A one-dimensional atom ABC with contact forces

The real line holds one particle A of mass 9 and charge −1, one particle B of mass 5 and charge 1 and a fixed centre C of charge 1. H = Σpᵢ²/2mᵢ + Σgᵢⱼδ(xᵢ − xⱼ) over three pairs (ħ = 1), with the charges' products g(AB) = −1, g(AC) = −1 and g(BC) = 1. Is ABC stable, and where is the bottom E of its spectrum?

Decimal bounds, including those on the margin of stability, are rounded outwards (lower ones down, upper ones up). Percentages come from the printed bounds.

A pair of reduced mass μ has the cusp exp(−κ|x|), with κ = −μg: κ(AB) = 1 × 45/14 = 45/14, κ(AC) = 1 × 9 = 9 and κ(BC) = −1 × 5 = −5. So AB is bound at −½ × 45/14 × 1 = −45/28 and AC is bound at −½ × 9 × 1 = −9/2.

Share each particle's kinetic energy equally among its attractive pairs (two for A, one for B), which then have reduced masses μ(AB) = 90/23 and μ(AC) = 18. Dropping the BC repulsion leaves E ≥ −Σμg²/2 = −252/23 ≥ −10.9566.

Barta: E is at least the least Hψ/ψ of any positive ψ. The product ψ of the three cusps cancels every δ, and decays in each gap at the rate a = Σκ of the pairs spanning it. With vᵢ = −∂ᵢ ln ψ/mᵢ, the three orderings up to reflection have
ordering | a | v | Hψ/ψ = −Σ½mv²
ABC | 171/14, 4 | −19/14, 23/14, 0 | −3249/392 − 2645/392 = −421/28
ACB | 171/14, −25/14 | −19/14, 0, −5/14 | −3249/392 − 125/392 = −241/28
BAC | −25/14, 4 | 5/14, −9/14, 0 | −125/392 − 729/392 = −61/28
The least value, in ABC, proves E ≥ −421/28 ≥ −15.0358. The rate between B and AC is −25/14, so ψ is not normalizable and is no trial state.

The v need not be a gradient. Squaring ∂ᵢ + mᵢvᵢ proves E ≥ −max Σ½mv² whenever the separation speeds of two neighbours, before and after their exchange, add up to at least −2g: 2 for AB, 2 for AC and −2 for BC. The centre C keeps v = 0. The optimum rounds to this, with v reversed and negated in mirror images.
ordering | v | Σ½mv²
ABC | −0.67, 1.22, 0 | 5.74105
ACB | −1.13, 0, 0 | 5.74605
BAC | −0.98, −0.87, 0 | 5.80705
In ACB, for instance, AC has 1.13 + 0.87 = 2 with CAB and CB has 0 − 1.22 = −1.22 with ABC. Hence E ≥ −5.80705.

For an upper bound, let the rate in a gap depend freely on the two groups that it separates: a = 9.2 for A–BC, 0.098 for B–AC and 8.9 for C–AB.
ordering | probability, rounded to sum to 1 | v | Σ½mv² | contacts Σga
ABC | 0.0054 | −46/45, 0.06, 0 | 4.711 | −9.2 + 8.9 = −0.3
ACB | 0.4891 | −46/45, 0, 0.0196 | 4.703 | −9.2 + 0.098 = −9.102
BAC | 0.5055 | −0.0196, −0.978, 0 | 4.305 | −0.098 − 8.9 = −8.998
The unrounded entries give E ≤ −4.5000, and sums of 3, 8 and 24 such functions give −4.5411, −4.6593 and −4.6719 (0.61 s).

Against E ≤ −4.6719, relative gaps are 135% for shared kinetic energy, 222% for Barta and 23% for the unrounded v, whose bound is −5.7647 (8 ms). Dropping the BC repulsion lowers that to −6.650. Uncertified, the optimum's multipliers (and the trial state) give probability 0.328 (0.479) to BAC, 0.409 (0.457) to ACB and 0.263 (0.064) to ABC, while ⟨δ⟩ is 3.20 (1.31) for AB, 8.33 (8.71) for AC and under 0.01 (0.69) for BC.

Thresholds are −9/2 for B + AC, −45/28 for C + AB and 0 for A + BC. So ABC is stable, by at least 0.1719 and at most 1.2647, against B + AC.